Bounds on the lowest ²Σ⁺ and ⁴Π levels of CH₃⁶⁺ (line with spacings R, 2R and R, R = 1 bohr)

Three electrons move in the continuum around fixed nuclei: C, H(1), H(2) and H(3) lie on a line in that order, with spacings R, 2R and R, where R = 1. In atomic units Ĥ = h₁ + h₂ + h₃ + 1/r₁₂ + 1/r₁₃ + 1/r₂₃, with h = −∇²/2 − 6/r_C − 1/r_H(1) − 1/r_H(2) − 1/r_H(3). Energies omit the nuclear repulsion, 1/1 + 6/1 + 1/2 + 1/3 + 6/3 + 6/4 ≈ 11.333. The point group is C∞v, of whose rotations about the z axis only multiples of 45° are used to sort the states. In each of the sectors ²Σ⁺ (totally symmetric) and ⁴Π (transforming like x), the levels are E₀ ≤ E₁ ≤ …, with each multiplet counted once. Enclose E₀.

Bounds are rounded outwards (lower ones and ρ down, upper ones up). Percentage gaps come from the printed numbers.

The simplest bound unites the centres. With the hydrogen-like g_A = −∇²/2 − 9/r_A, h = (2/3)g_C + (1/9)g_H(1) + (1/9)g_H(2) + (1/9)g_H(3), so dropping the repulsion and filling each g's shells gives at least −91.125 for doublets (1s² 2s) and −60.75 for quartets (1s 2s 2p). The states of h below −1.88 are counted by the eigenvalues above 1 of its Birman–Schwinger kernel. Expanding that in 2024 Sturmians, with a bound on the rest, shows that eigenvalue number 29 is at most 0.992, so there are only 28: 10×σ + 5×π + 3×δ + φ. Gaussian orbitals |i⟩ approximate those, and 3×π + 6×σ + δ more allow for correlation. Bounds on their residuals prove h ≥ Σ eᵢ|i⟩⟨i| − 1.88(1 − P), where P projects on all 42. These are the main ones used below, with their radius about the centre of charge, their mean inverse distance from each kind of centre (which shows where they sit) and their e:

orbital | √⟨r²⟩ | ⟨1/r_C⟩ | ⟨1/r_H(1)⟩ | ⟨1/r_H(2)⟩ | ⟨1/r_H(3)⟩ | e
1σ | 0.931 | 6.01 | 1.00 | 0.33 | 0.25 | −19.620
2σ | 0.793 | 1.48 | 1.75 | 0.42 | 0.30 | −6.762
1π | 1.20 | 1.54 | 0.90 | 0.34 | 0.25 | −5.957
3σ | 1.59 | 1.55 | 0.66 | 0.29 | 0.22 | −5.665
4σ | 1.7 | 0.67 | 0.87 | 0.92 | 0.55 | −4.046
5σ | 2.1 | 0.64 | 0.87 | 0.82 | 0.67 | −3.461
2π | 1.6 | 0.75 | 0.81 | 0.44 | 0.31 | −3.449
1δ | 1.8 | 0.73 | 0.63 | 0.33 | 0.25 | −3.152
1φ | 2.7 | 0.44 | 0.43 | 0.29 | 0.24 | −2.013

Without repulsion a configuration has its bare energy, the sum of its e. Bazley's projection restores part of the repulsion: by Cauchy–Schwarz, 1/r₁₂ is at least the operator that is (Q r₁₂ Q)⁻¹ on a set Q of orbital pairs and 0 elsewhere. One use of it is to split Ĥ into pairs, as half the sum of hᵢ + hⱼ + 2/rᵢⱼ. Each term is then above −24.121 (³Σ⁺) as a triplet and −32.725 (¹Σ⁺) as a singlet. That gives (3/4)(−24.121 − 32.725) ≥ −42.635 for doublets, which have on average 3/2 pairs of each kind, and (3/2)(−24.121) ≥ −36.182 for quartets, whose three pairs are all triplets. With the three projected repulsions kept together, a state with an electron outside P is only known to lie above the other two electrons' bound plus that electron's −1.88. That is a ceiling on the bounds, at −35.883 − 1.88 = −37.763 for doublets and −25.196 − 1.88 = −27.076 for quartets. With all pairs in Q, the sectors with the lowest bounds are:

sector | lowest configuration | bare | configurations | E₀ ≥
²Σ⁺ | (1σ)² 2σ | −19.620 − 19.620 − 6.762 = −46.002 | 2980 | −40.333
²Π | (1σ)² 1π | −19.620 − 19.620 − 5.957 = −45.197 | 4088 | −39.348
²Δ | (1σ)² 1δ | −19.620 − 19.620 − 3.152 = −42.392 | 3052 | −37.783
²Φ | (1σ)² 1φ | −19.620 − 19.620 − 2.013 = −41.253 | 2065 | ceiling
⁴Π | 1σ 2σ 1π | −19.620 − 6.762 − 5.957 = −32.339 | 1936 | −29.050
⁴Σ⁺ | 1σ 2σ 3σ | −19.620 − 6.762 − 5.665 = −32.047 | 1248 | −28.992
⁴Σ⁻ | 1σ (1π)² | −19.620 − 5.957 − 5.957 = −31.534 | 896 | −28.085
⁴Δ | 1σ 2σ 1δ | −19.620 − 6.762 − 3.152 = −29.534 | 1408 | −27.138
⁴Φ | 1σ 1π 1δ | −19.620 − 5.957 − 3.152 = −28.729 | 956 | ceiling

The next bare energies in ²Σ⁺ are (1σ)² 3σ at −44.905, (1σ)² 4σ at −43.286 and (1σ)² 5σ at −42.701. The next bare energies in ⁴Π are 1σ 1π 3σ at −31.242, 1σ 2σ 2π at −29.831 and 1σ 1π 4σ at −29.623. With Q limited to pairs of the lowest orbitals (80 s in all), the ceiling and the first two levels' bounds are:

orbitals | ²Σ⁺ ceiling | E₀ ≥ | E₁ ≥ | ⁴Π ceiling | E₀ ≥ | E₁ ≥
2 | −38.340 | −42.126 | −41.083 | −27.458 | −31.286 | −31.244
4 | −38.333 | −42.119 | −41.075 | −27.208 | −30.097 | −29.333
5 | −38.284 | −41.030 | −40.451 | −27.203 | −29.331 | −28.773
7 | −38.278 | −40.999 | −39.926 | −27.179 | −29.311 | −28.749
12 | −38.268 | −40.963 | −39.913 | −27.161 | −29.270 | −28.266
18 | −38.254 | −40.945 | −39.860 | −27.158 | −29.236 | −28.197
28 | −38.246 | −40.924 | −39.850 | −27.147 | −29.221 | −28.190
35 | −38.161 | −40.788 | −39.704 | −27.110 | −29.135 | −28.097
42 | −37.763 | −40.333 | −39.240 | −27.076 | −29.050 | −28.005

For a normalized ψ of K symmetrized correlated Gaussians, λ = ⟨Ĥ⟩ is an upper bound and r = (Ĥ − λ)ψ is the residual. If λ < ρ ≤ E₁, then (Ĥ − E₀)(Ĥ − ρ) ≥ 0, which gives Temple's E₀ ≥ λ − ‖r‖²/(ρ − λ). Even with half its kinetic energy, h is certified to stay above −42. So with T the electrons' kinetic energy and any s > 0, Ĥ + c ≥ (T + s)/2 for c = 126 + s/2. Dividing the product by Ĥ + c discounts the residual's short wavelengths, and gives the weighted bound E₀ ≥ λ − μ(ρ + c)/(ρ − λ) for a certified μ ≥ 2⟨r|(T + s)⁻¹|r⟩. Both norms are rounded up far enough to cover the rounding of λ.

²Σ⁺ has ρ = −39.24, s = 50 and c = 151:

K | λ | ‖r‖² | μ | Temple's bound | weighted bound | seconds
4 | −39.621 | 402 | 0.403 | −1094.8 | −157.835 | 0.3
8 | −39.835 | 327 | 0.234 | −589.5 | −83.788 | 0.6
16 | −39.952 | 214 | 0.0826 | −340.6 | −52.918 | 1.9
32 | −39.990 | 94.9 | 0.0241 | −166.6 | −43.582 | 5.2
64 | −40.001 | 57.3 | 0.00619 | −115.3 | −40.911 | 15
128 | −40.004 | 33.1 | 0.00132 | −83.4 | −40.198 | 58
256 | −40.0049 | 16.8 | 0.000241 | −62.0 | −40.0402 | 250

In the last row ρ − λ = 0.7649, so the weighted bound subtracts 0.000241·111.76/0.7649 ≤ 0.0353.

⁴Π has ρ = −28.005, s = 50 and c = 151 (its Gaussians also reach ⁴Φ, which Bazley's bound puts above −27.076):

K | λ | ‖r‖² | μ | Temple's bound | weighted bound | seconds
2 | −27.994 | 387 | 1.09 | no bound | no bound | 0.3
4 | −28.562 | 284 | 0.384 | −538.5 | −113.356 | 0.7
8 | −28.798 | 203 | 0.190 | −284.8 | −58.268 | 1.8
16 | −28.920 | 128 | 0.0708 | −168.9 | −38.437 | 4.7
32 | −28.964 | 83.6 | 0.0248 | −116.2 | −32.145 | 13
64 | −28.977 | 40.9 | 0.00804 | −71.1 | −29.995 | 39
128 | −28.981 | 26.2 | 0.00206 | −55.9 | −29.241 | 140

In the last row ρ − λ = 0.976, so the weighted bound subtracts 0.00206·122.995/0.976 ≤ 0.260.

Here are the lower bounds together. In brackets is each one's gap to the best upper bound, relative to the ionization energy (the ion's ground energy, from a separate trial function, less this level's upper bound: −35.580 + 40.004 = 4.424 for ²Σ⁺) and the mean electron repulsion (3.046 for ⁴Π).

method | ²Σ⁺ | ⁴Π
united centres | −91.125 (1156%) | −60.75 (1043%)
bare | −46.002 (136%) | −32.339 (110%)
pairs | −42.635 (59%) | −36.182 (236%)
Bazley, 42 orbitals | −40.333 (7.4%) | −29.050 (2.3%)
Temple | −62.0 (497%) | −55.9 (884%)
weighted | −40.0402 (0.80%) | −29.241 (8.5%)
E₀ ∈ | [−40.0402, −40.0049] | [−29.050, −28.981]

⁴Π − ²Σ⁺ is in [10.9549, 11.0592], and the first row whose bound on ⁴Π proves that order is "bare". Adding at least 11.333 for the centres puts ²Σ⁺ above −28.708, at least 4.139 above separated ground-state C⁴⁺ + H + H⁺ + H⁺ (at most −(6 − 5/16)² − 1/2 ≤ −32.847, by a screened 1s² trial function). Adding at least 11.333 for the centres puts ⁴Π above −17.717, at least 1.283 above separated ground-state C⁵⁺ + H + H + H⁺ (−18 − 1/2 − 1/2 = −19). The lowest doublet is ²Σ⁺, as the same methods give ²Π ≥ −39.348, ²Δ ≥ −37.783 and at least −37.763 in every other sector. With only ⁴Σ⁺ ≥ −28.992 from Bazley's projection, this does not prove ⁴Π to be the lowest quartet. The last trial functions have these means, which are not bounds (Σ runs over the electrons or their pairs, and equivalent centres are averaged):

state | kinetic energy | r₁₂ | Σ1/rᵢⱼ | Σ1/r_C | Σ1/r_H(1) | Σ1/r_H(2) | Σ1/r_H(3)
²Σ⁺ | 35.199 | 0.917 | 5.499 | 12.506 | 3.715 | 1.133 | 0.818
⁴Π | 24.512 | 1.21 | 3.046 | 8.511 | 3.550 | 1.113 | 0.810